Two strictly correlated electrons in a harmonic dot

In the continuous plane, two electrons have the angle-averaged density ρ of oscillator orbitals of unit length. By radial nodes and angular momentum, the occupations are 1 in (0, 0) and 1 in (0, 2). Pairs at distance d repel with w = 1/d. V is the least mean repulsion of any plan, a joint distribution of the two positions with density ρ.

Bounds on the repulsion are rounded outwards (lower ones down, upper ones up). Gaps come from the printed numbers.

The distance is at most r₁ + r₂, with equality on opposite sides of the centre. Its mean is therefore at most ∫rρ ≈ 1·0.8862 + 1·1.662 ≈ 2.548, and as w is falling and convex, V ≥ w(∫rρ) ≥ 0.392. Placing the second electron at −r₁ gives V ≤ ∫ρ/(4r) ≤ 0.610. Convexity also makes it best to match small radii with large ones, since swapping partners brings two distances closer together whenever one pair has both larger radii. With N(r) the mean number within r, the optimal plan has N(r₁) = t and N(r₂) = 2 − t, for t uniform in (0, 1). The two radii meet at r = 1.25.

To bound its energy, cut t into K equal slices. Since w is convex, a pair's mean repulsion in a slice is at least w at its mean distance (Jensen), and at most the chord of w there, drawn across all distances that the positions' ranges allow (w at the least, if they are unbounded). For K = 5, with the chords from unrounded radii:
t | inner radius | outer radius | mean distance | repulsion ≥ | ≤
0 to 0.2 | 0 to 0.470 | 2.09 to ∞ | 0.307 + 2.39 | 0.370 | 0.478
0.2 to 0.4 | 0.470 to 0.699 | 1.81 to 2.09 | 0.589 + 1.94 | 0.395 | 0.400
0.4 to 0.6 | 0.699 to 0.896 | 1.61 to 1.81 | 0.7992 + 1.706 | 0.399 | 0.402
0.6 to 0.8 | 0.896 to 1.08 | 1.42 to 1.61 | 0.9883 + 1.514 | 0.399 | 0.402
0.8 to 1 | 1.08 to 1.25 | 1.25 to 1.42 | 1.166 + 1.338 | 0.399 | 0.402

Averaging over the slices, with the last upper bound standing for V in gap/V:
K | V ≥ | V ≤ | gap/V | time
1 | 0.392 | 0.799 | 104% | <0.01 s
2 | 0.392 | 0.500 | 27% | <0.01 s
5 | 0.3924 | 0.4168 | 6.2% | 0.01 s
20 | 0.39297 | 0.39586 | 0.74% | 0.03 s
100 | 0.39301 | 0.39333 | 0.081% | 0.1 s
500 | 0.393022 | 0.393061 | 0.0099% | 0.7 s

The dual certificate is the Kantorovich potential u, with u′(r) = w′(r + f), where f is the partner's radius, and u(∞) = 0. Then u(r₁) + u(r₂) − w(d) is greatest on the plan, where it equals 0.767, so V = ∫ρu − 0.767. Uncertified values:
r | N(r) | f | w(r + f) | u(r) | u(f)
0.1 | 0.010 | 2.905 | 0.333 | 0.758 | 0.342
0.23 | 0.052 | 2.51 | 0.365 | 0.742 | 0.390
0.4 | 0.148 | 2.20 | 0.385 | 0.718 | 0.435
0.59 | 0.299 | 1.938 | 0.396 | 0.689 | 0.474
0.75 | 0.450 | 1.757 | 0.399 | 0.663 | 0.503
0.9 | 0.604 | 1.60 | 0.400 | 0.639 | 0.527
1 | 0.712 | 1.50 | 0.400 | 0.623 | 0.543
1.2 | 0.939 | 1.304 | 0.399 | 0.591 | 0.575
1.3 | 1.056 | 1.204 | 0.399 | 0.575 | 0.591
1.5 | 1.285 | 1.00 | 0.400 | 0.544 | 0.623
1.8 | 1.589 | 0.710 | 0.398 | 0.496 | 0.670
2.2 | 1.853 | 0.397 | 0.385 | 0.434 | 0.718